The hyperfine ground state of a donor with 73 nuclei

A spin 1/2, S₁, has H = Σ A S₁·I (model values, MHz) with 1 × ³¹P (I = 1/2, A = 40), 4 × ²⁹Si (I = 1/2, A = 24), 4 × ²⁹Si (I = 1/2, A = 15), 4 × ²⁹Si (I = 1/2, A = 12), 12 × ²⁹Si (I = 1/2, A = 4), 24 × ²⁹Si (I = 1/2, A = 2) and 24 × ²⁹Si (I = 1/2, A = 1). Bound the lowest energy E₀.

Bounds are rounded outwards (lower ones down, upper ones up), term by term in the sums for δ. Errors come from the printed bounds.

E₀ is at least the sum of the minima of H's parts, and for spins a ≤ b a dot product lies between −a(b+1) and ab. Nucleus by nucleus, E₀ ≥ −40×(1/2)×(1/2 + 1) − 4×24×(1/2)×(1/2 + 1) − 4×15×(1/2)×(1/2 + 1) − 4×12×(1/2)×(1/2 + 1) − 12×4×(1/2)×(1/2 + 1) − 24×2×(1/2)×(1/2 + 1) − 24×1×(1/2)×(1/2 + 1) = −273.

Call the groups' total spins S₂ to S₈. A star of bonds has no sign problem, so by Perron–Frobenius the ground state has each at its largest size, K = 1/2 for S₂, 4×1/2 = 2 for S₃, 4×1/2 = 2 for S₄, 4×1/2 = 2 for S₅, 12×1/2 = 6 for S₆, 24×1/2 = 12 for S₇ and 24×1/2 = 12 for S₈. Lieb–Mattis gives its total spin, S = |1/2 + 2 + 2 + 2 + 6 + 12 + 12 − 1/2| = 36. The collinear state gives E₀ ≤ −(1/2)×(40×1/2 + 24×2 + 15×2 + 12×2 + 4×6 + 2×12 + 1×12) = −91, and group by group E₀ ≥ −40×(1/2)×(1/2 + 1) − 24×(1/2)×(2 + 1) − 15×(1/2)×(2 + 1) − 12×(1/2)×(2 + 1) − 4×(1/2)×(6 + 1) − 2×(1/2)×(12 + 1) − 1×(1/2)×(12 + 1) = −140.

Slice the couplings into nested layers, each with one coupling to a sum of spins S(…):
  16 S₁·S₂ ≥ −16×(1/2)×(1/2 + 1) = −12
  9 S₁·S(2,3) ≥ −9×(1/2)×(5/2 + 1) = −15.75
  3 S₁·S(2,3,4) ≥ −3×(1/2)×(9/2 + 1) = −8.25
  8 S₁·S(2,3,4,5) ≥ −8×(1/2)×(13/2 + 1) = −30
  2 S₁·S(2…6) ≥ −2×(1/2)×(25/2 + 1) = −13.5
  S₁·S(2…7) ≥ −1×(1/2)×(49/2 + 1) = −12.75
  S₁·S(2…8) ≥ −1×(1/2)×(73/2 + 1) = −18.75
So E₀ ≥ −111.

For spin 1/2 and A > 0 the ground state has every group up and the central spin down, mixed with single flip-flops. Its energy is −ΣAK/2 − δ, where the secular equation reads δ = Σ A²K/(2ΣAK + 2δ − A). Here 2ΣAK = 364 and A²K = 40²×1/2 = 800, 24²×2 = 1152, 15²×2 = 450, 12²×2 = 288, 4²×6 = 96, 2²×12 = 48, 1²×12 = 12. The right side falls with δ, so upper and lower bounds alternate, starting from half the largest A:
  δ ≤ 20 gives δ ≥ 800/364 + 1152/380 + 450/389 + 288/392 + 96/400 + 48/402 + 12/403 ≥ 2.197 + 3.031 + 1.156 + 0.734 + 0.24 + 0.119 + 0.029 = 7.506
  δ ≥ 7.506 gives δ ≤ 800/339.012 + 1152/355.012 + 450/364.012 + 288/367.012 + 96/375.012 + 48/377.012 + 12/378.012 ≤ 2.36 + 3.245 + 1.237 + 0.785 + 0.256 + 0.128 + 0.032 = 8.043
  δ ≤ 8.043 gives δ ≥ 800/340.086 + 1152/356.086 + 450/365.086 + 288/368.086 + 96/376.086 + 48/378.086 + 12/379.086 ≥ 2.3523 + 3.2351 + 1.2325 + 0.7824 + 0.2552 + 0.1269 + 0.0316 = 8.016
  δ ≥ 8.016 gives δ ≤ 800/340.032 + 1152/356.032 + 450/365.032 + 288/368.032 + 96/376.032 + 48/378.032 + 12/379.032 ≤ 2.3528 + 3.2357 + 1.2328 + 0.7826 + 0.2553 + 0.127 + 0.0317 = 8.0179
So E₀ ≥ −(364/4 + 8.0179) = −99.0179, and E₀ ≤ −99.016.

From above, couple spins of sizes a and b to c (a ⊗ b → c), step by step. In a coupled state Sᵢ acts as gᵢS(X) (projection theorem), with g = 1 at first. Joining X to Y adds the energy G times the product S(X)·S(Y), where G = Σ A gᵢgⱼ over the bonds between them:
  Align S(2,3,4,5) to 13/2: g = 1/13 for spin 1/2 and 4/13 for spin 2.
  Align S(6,7,8) to 30: g = 1/5 for spin 6 and 2/5 for spin 12.
  S₁ with S(2,3,4,5), 1/2 ⊗ 13/2 → 6: product (42 − 0.75 − 48.75)/2 = −3.75, G = 40×(1/13) + 24×(4/13) + 15×(4/13) + 12×(4/13) = 244/13, energy −915/13; g scales by (0.75 − 3.75)/42 = −1/14 and 15/14.
  S(1…5) with S(6,7,8), 6 ⊗ 30 → 36: product (1332 − 42 − 930)/2 = 180, G = 4×(−1/14)×(1/5) + 2×(−1/14)×(2/5) + 1×(−1/14)×(2/5) = −1/7, energy −180/7.
So E₀ ≤ −915/13 − 180/7 = −8745/91, with S = 36.

Diagonalizing 8 states certifies −99.0176 ≤ E₀ ≤ −99.0175 MHz. Measured from the upper end, and relative to the 8.0175 that it gains below the collinear state, the errors are 2170% for nuclei, 511% for groups, 149% for layers, <0.01% for δ's lower bound on E₀ and 36% for the coupled state. At total Sᶻ = 36, ⟨Sᶻ⟩ ≈ −0.457 for S₁, 0.487 for S₂, 1.983 for S₃, 1.994 for S₄, 1.996 for S₅, 5.999 for S₆, 11.999 for S₇ and 12.000 for S₈, which add up to it apart from rounding.